Casimir inequalities for the spin-(3/2, 5/2, 3/2) Heisenberg chain of linked isosceles triangles

Each cell n ∈ ℤ has spins aₙ, bₙ and cₙ of lengths 3/2, 5/2 and 3/2 (ħ = 1), and

H = Σₙ [−2 (aₙ·bₙ + bₙ·cₙ) + aₙ·cₙ + 2 cₙ·aₙ₊₁].

Bound the ground-state energy per cell, e, in exact rationals by adding angular momenta.

Bounds and percentage ranges are rounded outwards (lower ends down, upper ends up). The gap and percentages come from the printed bounds.

Averaged over n, let x = ⟨aₙ·bₙ + bₙ·cₙ⟩/2, y = ⟨aₙ·cₙ⟩ and z = ⟨cₙ·aₙ₊₁⟩, so that e = −4x + y + 2z. A block here is two groups of spins, with one coupling inside each and one between them. The pairs in a group of total length A add up to [A(A + 1) − Σs(s + 1)]/2, and groups of lengths A ≥ B have a scalar product in [−B(A + 1), AB]. A block's lowest level, averaged over its images under the lattice's symmetries, is a linear inequality on the means, and a linear program combines these.

Single bonds give x ≤ 15/4, y ≥ −15/4 and z ≥ −15/4, so e ≥ −15 − 15/4 − 15/2 = −105/4 = −26.25.

Blocks of three spins:
- With a₁ + c₁ of length 0, 1, 2 or 3, −6 b₁·(a₁ + c₁) + 5 a₁·c₁ is at least 0 − 75/4 = −75/4, −15 − 55/4 = −115/4, −30 − 15/4 = −135/4 or −45 + 45/4 = −135/4, so −12x + 5y ≥ −135/4 (the last optimum had −255/4).
Then e = −(8/5)x + (1/5)(−12x + 5y) + 2z ≥ −6 − 27/4 − 15/2 = −81/4 = −20.25. An optimal point is x = 15/4, y = 9/4, z = −15/4. Such blocks of four, five or six gain nothing in x, y and z alone.

All two-group blocks of up to six among seven consecutive spins (ordered a₁, b₁, c₁, a₂, …), with 12 unknowns, stay at −81/4.

From above, take products of blocks in which two groups at full length are coupled to their least total spin. The projection theorem gives the moments, and a bond between blocks has their product. Periods of 1, 2 and 3 cells were searched.
- Single spins, repeated every two cells: point a₁, b₁, c₁ up and a₂, b₂, c₂ down. Then x = 15/4, y = 9/4 and z = −9/4, so e ≤ −69/4 = −17.25.
- Pairs: nothing lower was found.
- Up to five spins: nothing lower was found.

Numerically, locally translation-invariant density matrices on 6 spins certify e ≥ −18.702 (4 s for the best cluster tried), and a matrix-product state of bond dimension 32 certifies e ≤ −18.480 (2 s). The gap between the rational bounds −81/4 and −69/4 is 3.00, about 16% of |e| ≈ 18.480. By the numerical bounds, the rational lower bound's own error is 51 to 59% of that gap.

The matrix-product state has x = 3.529, y = 1.798 and z = −3.081 (uncertified). Its excess over −81/4 is the sum of each inequality's slack times its multiplier:

inequality | slack | multiplier | product
x ≤ 15/4 | 0.221 | 8/5 | 0.354
−12x + 5y ≥ −135/4 | 0.392 | 1/5 | 0.078
z ≥ −15/4 | 0.669 | 2 | 1.338

These products, from the rounded means, add up to 1.770.